A wire network of five cells at flux 1/4 per square

· 1 · · · ·
1 1 1 · · ·
1 1 1 · · ·
1 1 1 2 3 4
· 5 · · 3 ·

Equal digits mark the unit squares of one cell, and thin wires follow the cells' outlines. With f = 1/4 flux quanta per square, bound the lowest eigenvalue λ of (−i d/ds − a)², where a is the vector potential along a wire and junctions are Kirchhoff. In a superconductor, λ sets the Little–Parks shift of Tc.

Bounds are rounded outwards (lower ones down, upper ones up). Percentages come from the printed bounds.

From the picture's lower left corner, the junctions are at A(3, 2), B(4, 2), C(5, 2), D(1, 1), E(2, 1), F(3, 1), G(4, 1), H(5, 1). A ring of length P whose flux is δ from an integer costs at least (2πδ/P)². Share out each wire's kinetic energy among rings:

cells enclosed | wires | P | flux | level | share | share×level ≥
1 | AD AF DE EF | 14 | 5/2 | π²/196 | 3/4 | 0.0377
2 | AB AF BG FG | 4 | 1/4 | π²/64 | 1/4 | 0.0385
3 | BC BG CH GH | 6 | 1/2 | π²/36 | 1/4 | 0.0685
4 | CH CH′ | 4 | 1/4 | π²/64 | 1/4 | 0.0385
5 | DE DE′ | 4 | 1/4 | π²/64 | 1/4 | 0.0385
3, 4 | BC BG CH′ GH | 8 | 3/4 | π²/256 | 1/4 | 0.0096
1, 2, 3, 5 | AB AD BC CH DE′ EF FG GH | 22 | 7/2 | π²/484 | 1/4 | 0.0050

No wire's shares may exceed 1 in all, and each wire collects share×level from every ring through it. The phase θ is for later.

wire | cells beside it | ℓ | θ = 2πf∫x dy | share used | cost per probability
AB | 2 | 1 | 0 | 1/2 | 0.0385 + 0.0050 = 0.0435
AD | 1 | 11 | 7π/2 | 1 | 0.0377 + 0.0050 = 0.0427
AF | 1, 2 | 1 | −3π/2 | 1 | 0.0377 + 0.0385 = 0.0762
BC | 3 | 1 | 0 | 3/4 | 0.0685 + 0.0096 + 0.0050 = 0.0831
BG | 2, 3 | 1 | −2π | 3/4 | 0.0385 + 0.0685 + 0.0096 = 0.1166
CH | 3, 4 | 1 | −5π/2 | 3/4 | 0.0685 + 0.0385 + 0.0050 = 0.1120
CH′ | 4 | 3 | −3π | 1/2 | 0.0385 + 0.0096 = 0.0481
DE | 1, 5 | 1 | 0 | 1 | 0.0377 + 0.0385 = 0.0762
DE′ | 5 | 3 | π/2 | 1/2 | 0.0385 + 0.0050 = 0.0435
EF | 1 | 1 | 0 | 1 | 0.0377 + 0.0050 = 0.0427
FG | 2 | 1 | 0 | 1/2 | 0.0385 + 0.0050 = 0.0435
GH | 3 | 3 | π/2 | 3/4 | 0.0685 + 0.0096 + 0.0050 = 0.0831

The cheapest wire bounds the whole, so λ ≥ 0.0427, set by AD and EF. From above, London's trial state has constant modulus. If its phase winds (3, 0, 1, 0, 0) times around the cells, its loop currents 2πj obey Kirchhoff's equations, with lengths as resistances and winding − flux as the source:

14j₁ − j₂ − j₅ = 3 − 5/2
−j₁ + 4j₂ − j₃ = −1/4
−j₂ + 6j₃ − j₄ = 1 − 1/2
−j₃ + 4j₄ = −1/4
−j₁ + 4j₅ = −1/4

Thus j ≈ (0.029065, −0.037858, 0.069503, −0.045124, −0.055234), and Σj×(right side) ≈ 0.08384. Times 4π², over the total length 28, this gives λ ≤ 0.1183. The windings (2, 0, 1, 0, 0) give the next-lowest value, 0.1408.

Solving on each wire gives an exact count. The levels below k² number Σ⌊kℓ/π⌋ plus the negative pivots of the Hermitian matrix with diagonal Σ cot kℓ and off-diagonals −Σexp(iθ)/sin kℓ.

Here every kℓ is below π, so only the pivots count.

k | pivots, A to H | count
0.2387 | 6.46, 9.56, 7.50, 2.63, 1.68, 5.62, 0.545, 0.0023 | 0
0.2388 | 6.45, 9.55, 7.49, 2.62, 1.65, 5.59, 0.424, −1.15 | 1

The count gives 0.056977 ≤ λ ≤ 0.057026. The rings reach 75% of that upper bound, and London's exceeds it by 107%.

The three methods at this and other fields:

flux f | rings' bound, best shares | λ | London's bound | windings
1/20 | 0.0101 | 0.0247 to 0.0248 | 0.0297 | (1, 0, 0, 0, 0)
1/10 | 0.0116 | 0.0205 to 0.0206 | 0.0270 | (1, 0, 0, 0, 0)
1/5 | 0.0168 | 0.0406 to 0.0407 | 0.108 | (2, 0, 1, 0, 0)
1/4 | 0.0429 | 0.056977 to 0.057026 | 0.119 | (3, 0, 1, 0, 0)
3/10 | 0.0183 | 0.0502 to 0.0503 | 0.114 | (3, 0, 1, 0, 0)
2/5 | 0.0246 | 0.0561 to 0.0562 | 0.174 | (4, 0, 1, 0, 0)
1/2 | 0.0385 | 0.0580 to 0.0581 | 0.265 | (5, 0, 1, 1, 1)